An electron in a nanocrystal of cubic symmetry with 44 facets

In nm, the crystal is cut out by x + y ≤ 8, x + y + z ≤ 9 and 2x + y + z ≤ 15, with their images under every permutation and sign change of x, y and z. Bound the lowest eigenvalue λ of the continuum −∇² with hard walls, and the confinement energy 38.1λ/m meV for an effective mass of m = 0.067 electron masses.

Bounds are rounded outwards (lower ones down, upper ones up). Gaps, percentages and energies in meV come from the printed bounds.

facet | copies | corners | area | distance from (0, 0, 0) | copies×area/distance
x + y = 8 | 12 | (6, 2, −1), (2, 6, −1), (1, 7, 0), (2, 6, 1), (6, 2, 1), (7, 1, 0) | 10√2 | 4√2 | 30
x + y + z = 9 | 8 | (6, 1, 2), (6, 2, 1), (2, 6, 1), (1, 6, 2), (1, 2, 6), (2, 1, 6) | 33√3/2 | 3√3 | 44
2x + y + z = 15 | 24 | (15/2, 0, 0), (7, 1, 0), (6, 2, 1), (6, 1, 2), (7, 0, 1) | 5√6/4 | 5√6/2 | 12

The volume is 320 + 396 + 150 = 866, and a ball of that volume has a lower level (Faber–Krahn), so λ ≥ 0.2822. A trial state that is constant on scaled copies of the surface gives λ ≤ π²Σ(area/distance)/(3×volume) ≈ π²×86.000/(3×866.00), at most 0.3268.

The section at height z or −z has the area S = 126 − 4z − 2z² for 0 ≤ z ≤ 1, 142 − 20z − 2z² for 1 ≤ z ≤ 2, 158 − 36z + 2z² for 2 ≤ z ≤ 6, 254 − 64z + 4z² for 6 ≤ z ≤ 7 and 450 − 120z + 8z² for 7 ≤ z ≤ 15/2. By Faber–Krahn in the plane it costs at least V = (2.4048255…)²π/S, so the lowest level of −f″ + Vf is a lower bound. With each slab's least V, integrate −f″ + Vf = 0.253f downwards from f(15/2) = 0:

down to z | largest S | V ≥ | −f′/f
7 | 2.000 | 9.08 | 3.29
6.5 | 7.000 | 2.59 | 1.79
6 | 14.00 | 1.29 | 1.24
5.5 | 20.50 | 0.886 | 0.971
5 | 28.00 | 0.648 | 0.790
4.5 | 36.50 | 0.497 | 0.656
4 | 46.00 | 0.394 | 0.548
3.5 | 56.50 | 0.321 | 0.457
3 | 68.00 | 0.267 | 0.378
2.5 | 80.50 | 0.225 | 0.306
2 | 94.00 | 0.193 | 0.239
1.5 | 107.5 | 0.169 | 0.176
1 | 120.0 | 0.151 | 0.114
0.5 | 123.5 | 0.147 | 0.057
0 | 126.0 | 0.144 | 0.0022

With no node and f still growing at the middle, λ ≥ 0.253. Among states even under x → −x, y → −y and z → −z, Liu's Crouzeix–Raviart bound (14920 faces) puts the first two levels above 0.285 and 0.787. Given the second, Lehmann–Goerisch turns each Ritz upper bound into a lower one, here with polynomials on 162 tetrahedra:

degree | functions | lower | upper | gap/upper | time
2 | 217 | 0.2980 | 0.3009 | 0.96% | 30 ms
3 | 726 | 0.29901 | 0.29925 | 0.080% | 80 ms
4 | 1718 | 0.299092 | 0.299156 | 0.021% | 0.2 s
6 | 5799 | 0.299118 | 0.299130 | 0.0040% | 1.1 s

With 0.299118 ≤ λ ≤ 0.299130, the energy is 170.095 to 170.103 meV, of which Faber–Krahn proves 94% and the slices 85%. The lowest level that is odd under x → −x lies in [0.60471, 0.60493], by the same method, so it is 173.77 to 173.91 meV higher.